Building a superpotential for a Coulomb potential with an exponential well, one function at a time

In the continuum in three dimensions, H = −½∇² + V(r) in atomic units, with V(r) = −1/r − 2e^(−0.25r). Bound the lowest level E with ℓ = 0 and with ℓ = 1 by factorizing H. Errors are relative to the binding energy.

Bounds are rounded outwards (lower ones down, upper ones up). Errors come from the printed numbers, unless stated otherwise.

For ℓ = 0 and any φ(r), let A = d/dr − 1/r + φ. On reduced radial functions H = ½A†A + L, where L = V + ½(φ′ + 2φ/r − φ²), so E ≥ inf L (Barta), as A†A ≥ 0. If the solution of Au = 0 has a finite norm and energy, it gives the upper bound ⟨L⟩. Maximizing inf L is a convex problem. Of 27 candidate terms, each step adds the one that does best and can be rounded and proved in interval arithmetic, with near ties going to the shorter formula. A few of the others, picked by rank, are compared with it, using unrounded and uncertified optima. The tables give each step's bounds, L at a few radii, and the time to round and prove the lower bound. Errors are measured from the middle of the node count's interval.

1. Alone, a constant leaves an error of 6.4%. Using 1/(5 + r) instead would make it 1.9 times as large, and using e^(−0.2r) instead would make it 2.0 times as large. With φ = 1.3, L = 0.3/r − 0.845 − 2e^(−0.25r) ≥ −2.11, tightest at r ≈ 0.86. Here u = r exp(−1.3r).
2. Adding r e^(−0.2r) removes 98% of the error. That gain would be 97% as large with e^(−0.5r), 96% with r/(25 + r²) and under 1% with 1/r. With φ = 1.0003 + 0.341r e^(−0.2r), L = 0.0003/r − 0.500300045 + 0.5115e^(−0.2r) − 0.3752023r e^(−0.2r) − 2e^(−0.25r) − 0.0581405r²e^(−0.4r) ≥ −1.9854, tightest at r ≈ 1.2. Here u = r exp(−1.0003r + 8.525e^(−0.2r) + 1.705r e^(−0.2r)).
3. Adding 1/(5 + r) removes 83% of the error. That gain would be 93% as large with r e^(−0.25r²), 67% with r/√(25 + r²) and 2.7% with 1/r. With φ = 1.99 + 0.1405r e^(−0.2r) − 4.9404/(5 + r), L = 0.99/r − 1.98005 + 0.21075e^(−0.2r) − 0.293645r e^(−0.2r) − 2e^(−0.25r) − 4.9404/(r(5 + r)) + 9.831396/(5 + r) − 0.009870125r²e^(−0.4r) + 0.6941262r e^(−0.2r)/(5 + r) − 9.73357608/(5 + r)² ≥ −1.98291, tightest at r ≈ 0.44 and 1.5.
4. Adding r/√(4 + r²) removes 40% of the error. That gain would be 89% as large with r e^(−2r). With φ = 1.75 + 0.24r e^(−0.2r) − 3.75/(5 + r) − 0.08954r/√(4 + r²), φ′ = 0.048(5 − r)e^(−0.2r) + 3.75/(5 + r)² − 0.35816/(4 + r²)^(3/2) and L ≥ −1.98271, tightest at r ≈ 0.55 and 1.7.
5. Adding r e^(−0.04r²) removes 69% of the error. That gain would be 99% as large with r/(4 + r²). With φ = 2.043 + 0.176r e^(−0.2r) − 5.215/(5 + r) − 0.053r/√(4 + r²) − 0.01307r e^(−0.04r²), φ′ = 0.0352(5 − r)e^(−0.2r) + 5.215/(5 + r)² − 0.212/(4 + r²)^(3/2) + 0.0005228(2r² − 25)e^(−0.04r²) and L ≥ −1.9825, tightest at r ≈ 0.65 and 1.8.

A validated node count gives −1.98240721 < E < −1.98240720.
step | lower | error | upper | error | L(0.1) | L(0.52) | L(1) | L(1.7) | L(3) | time
1 | −2.11 | 6.4% | −1.9735 | 0.45% | 0.20 | −2.02 | −2.10 | −1.98 | −1.69 | 8 ms
2 | −1.9854 | 0.15% | −1.982344 | 0.0032% | −1.9839 | −1.9835 | −1.9850 | −1.9827 | −1.9396 | 50 ms
3 | −1.98291 | 0.025% | −1.9824057 | 0.000076% | −1.97319 | −1.98286 | −1.98263 | −1.98285 | −1.97550 | 90 ms
4 | −1.98271 | 0.015% | −1.9824050 | 0.00011% | −1.98230 | −1.98270 | −1.98255 | −1.98270 | −1.97531 | 0.1 s
5 | −1.9825 | 0.0047% | −1.98240701 | 9.8×10⁻⁶% | −1.982391 | −1.982486 | −1.982459 | −1.982496 | −1.98022 | 0.3 s

Refitting without one term multiplies the final unrounded error by 17 (a constant), 23 (r e^(−0.2r)), 9.0 (1/(5 + r)), 5.3 (r/√(4 + r²)) and 3.3 (r e^(−0.04r²)). At step 2 the dual optimum (uncertified), the lowest-energy distribution that these terms can't rule out, puts probabilities 0.072 and 0.928 at r ≈ 0.147 and 1.15. Its ⟨r⟩ ≈ 1.08 and ⟨V⟩ ≈ −2.83 compare with the true 1.11 and −2.83.

For ℓ = 1, L = V + ½(φ′ + 4φ/r − φ²).

1. Alone, a constant leaves an error of 8.4%. Using 1/(10 + r) instead would make it 1.5 times as large, and using e^(−0.1r) instead would make it 1.6 times as large. With φ = 1, L = 1/r − 0.5 − 2e^(−0.25r) ≥ −1.22, tightest at r ≈ 1.8. Here u = r² exp(−r).
2. Adding e^(−0.5r) removes 88% of the error. That gain would be 98% as large with r e^(−0.1r). With φ = 1.34 − 0.84e^(−0.5r), L = 1.68/r − 0.8978 − 2e^(−0.25r) − 1.68e^(−0.5r)/r + 1.3356e^(−0.5r) − 0.3528e^(−r) ≥ −1.137, tightest at r ≈ 2.2. Here u = r² exp(−1.34r − 1.68e^(−0.5r)).
3. Adding r/(100 + r²) removes 96% of the error. That gain would be 99.8% as large with r e^(−0.1r). With φ = 1.11 − 0.596e^(−0.5r) + 7.38r/(100 + r²), L = 1.22/r − 0.61605 − 2e^(−0.25r) − 1.192e^(−0.5r)/r + 0.81056e^(−0.5r) + 18.45/(100 + r²) − 8.1918r/(100 + r²) − 0.177608e^(−r) + 4.39848r e^(−0.5r)/(100 + r²) − 34.6122r²/(100 + r²)² ≥ −1.12619, tightest at r ≈ 1.3 and 2.8.

A validated node count gives −1.12573982 < E < −1.12573981.
step | lower | error | upper | error | L(0.6) | L(1.4) | L(2.2) | L(3.2) | L(5) | time
1 | −1.22 | 8.4% | −1.109 | 1.5% | −0.555 | −1.195 | −1.199 | −1.086 | −0.873 | 7 ms
2 | −1.137 | 1.0% | −1.12539 | 0.031% | −1.098 | −1.127 | −1.137 | −1.122 | −1.055 | 40 ms
3 | −1.12619 | 0.040% | −1.1257381 | 0.00015% | −1.11978 | −1.12615 | −1.12606 | −1.12607 | −1.12030 | 80 ms

At step 3 the dual optimum (uncertified), the lowest-energy distribution that these terms can't rule out, puts probabilities 0.393 and 0.607 at r ≈ 1.24 and 2.90. Its ⟨r⟩ ≈ 2.25 and ⟨V⟩ ≈ −1.69 compare with the true 2.26 and −1.69.

These factorizations alone put the excitation energy between 0.85621 and 0.85677.